A donor with 17 nuclei, in a field

An electron spin 1/2 has H = 30 Sᶻ + Σ A S·I (model values, MHz) with 1 × ⁷⁵As (I = 3/2, A = 30), 4 × ²⁹Si (I = 1/2, A = 2) and 12 × ²⁹Si (I = 1/2, A = 1). Bound the lowest energy E at M = Sᶻ + Σ Iᶻ = −4, 0 and 5.

Bounds are rounded outwards (lower ones down, upper ones up), and the pieces' minima and the coefficients in Hψ/ψ are rounded down. Gains and percentages come from the printed bounds.

A star of bonds has no sign problem, so by Perron–Frobenius each group's total spin K is maximal in the lowest state, K = (3/2, 2, 6). Give each a piece A S·K + βSᶻ − μm, with m = Sᶻ + Kᶻ. These sum to H − μM if Σβ = 30 + 2μ, and then E ≥ μM + the sum of their minima. Their lower Breit–Rabi levels are −A/4 − μm − ½√(A²(K+½)² + 2Aβm + β²), or AK/2 ± β/2 − μm in the stretched states m = ±(K+½). With μ = 0, β = (28, 2, 0) gives E ≥ −46.436 − 3.702 − 3.500 = −53.638 at every M.

Barta's bound is E ≥ min Hψ/ψ for any ψ > 0, with the off-diagonal elements made negative. View a group as 2K qubits with n up, and take ψ = Π zⁿ. To the diagonal energy, flip-flops add −Σ|A|z(2K − n)/2 with the electron up, and −Σ|A|n/(2z) with it down.

M = −4. The basis state Sᶻ = −1/2, Kᶻ = (3/2, 1, −6) gives E ≤ −(30 + 30×3/2 + 2×1 − 1×6)/2 = −35.5. With μ = −0.8 the minima are:
  A = 30, β = 15, at m = 1: −7.5 + 0.8 − ½√(60² + 900 + 15²) ≥ −41.070
  A = 2, β = 5, at m = −1/2: −0.5 − 0.4 − ½√(5² − 10 + 5²) ≥ −4.063
  A = 1, β = 8.4, at m = −11/2: −0.25 − 4.4 − ½√(6.5² − 92.4 + 8.4²) ≥ −6.909
So E ≥ −41.070 − 4.063 − 6.909 + 3.2 = −48.842. With z = (1.3, 1, 0.34), Hψ/ψ is at least:
  electron up, Σn = 5: −77.04 + 34.5n₁ + 2n₂ + 0.67n₃, least at (0, 0, 5): −73.69
  electron down, Σn = 6: 12.5 − 26.539n₁ − 2n₂ − 1.971n₃, least at (3, 3, 0): −73.117
So E ≥ −73.69 by Barta. Diagonalizing 36 states certifies [−45.953, −45.952], with ⟨Kᶻ⟩ ≈ (1.32, 0.79, −5.75).

M = 0. The basis state Sᶻ = −1/2, Kᶻ = (3/2, 2, −3) gives E ≤ −(30 + 30×3/2 + 2×2 − 1×3)/2 = −38. With μ = −0.5 the minima are:
  A = 30, β = 18, at m = 1: −7.5 + 0.5 − ½√(60² + 1080 + 18²) ≥ −42.370
  A = 2, β = 3, at m = 1/2: −0.5 + 0.25 − ½√(5² + 6 + 3²) ≥ −3.413
  A = 1, β = 8, at m = −5/2: −0.25 − 1.25 − ½√(6.5² − 40 + 8²) ≥ −5.570
So E ≥ −42.370 − 3.413 − 5.570 = −51.353. With z = (1.3, 1.3, 1.3), Hψ/ψ is at least:
  electron up, Σn = 9: −84 + 34.5n₁ + 2.3n₂ + 1.15n₃, least at (0, 0, 9): −73.65
  electron down, Σn = 10: 12.5 − 26.539n₁ − 1.77n₂ − 0.885n₃, least at (3, 4, 3): −76.852
So E ≥ −76.852 by Barta. Diagonalizing 40 states certifies [−47.898, −47.897], with ⟨Kᶻ⟩ ≈ (1.33, 1.74, −2.70).

M = 5. The basis state Sᶻ = −1/2, Kᶻ = (3/2, 2, 2) gives E ≤ −(30 + 30×3/2 + 2×2 + 1×2)/2 = −40.5. With μ = −0.3 the minima are:
  A = 30, β = 22, at m = 1: −7.5 + 0.3 − ½√(60² + 1320 + 22²) ≥ −43.956
  A = 2, β = 2, at m = 3/2: −0.5 + 0.45 − ½√(5² + 12 + 2²) ≥ −3.252
  A = 1, β = 5.4, at m = 1/2: −0.25 + 0.15 − ½√(6.5² + 5.4 + 5.4²) ≥ −4.483
So E ≥ −43.956 − 3.252 − 4.483 − 1.5 = −53.191. With z = (1.4, 2.4, 5.7), Hψ/ψ is at least:
  electron up, Σn = 14: −119.3 + 36n₁ + 3.4n₂ + 3.35n₃, least at (0, 2, 12): −72.3
  electron down, Σn = 15: 12.5 − 25.715n₁ − 1.417n₂ − 0.588n₃, least at (3, 4, 8): −75.017
So E ≥ −75.017 by Barta. Diagonalizing 31 states certifies [−49.7981, −49.7980], with ⟨Kᶻ⟩ ≈ (1.36, 1.87, 2.15).

Each bound's distance from the upper end of E's enclosure, relative to that end's gain below the basis state. The last two bounds optimize a log ψ that is quadratic in the n's:
M | gain | pieces | Barta | quadratic, lower | quadratic, upper
−4 | 10.452 | 28% | 265% | −46.78 (7.9%) | −45.940 (0.11%)
0 | 9.897 | 35% | 293% | −48.85 (9.6%) | −47.880 (0.17%)
5 | 9.298 | 36% | 271% | −50.62 (8.8%) | −49.7921 (0.063%)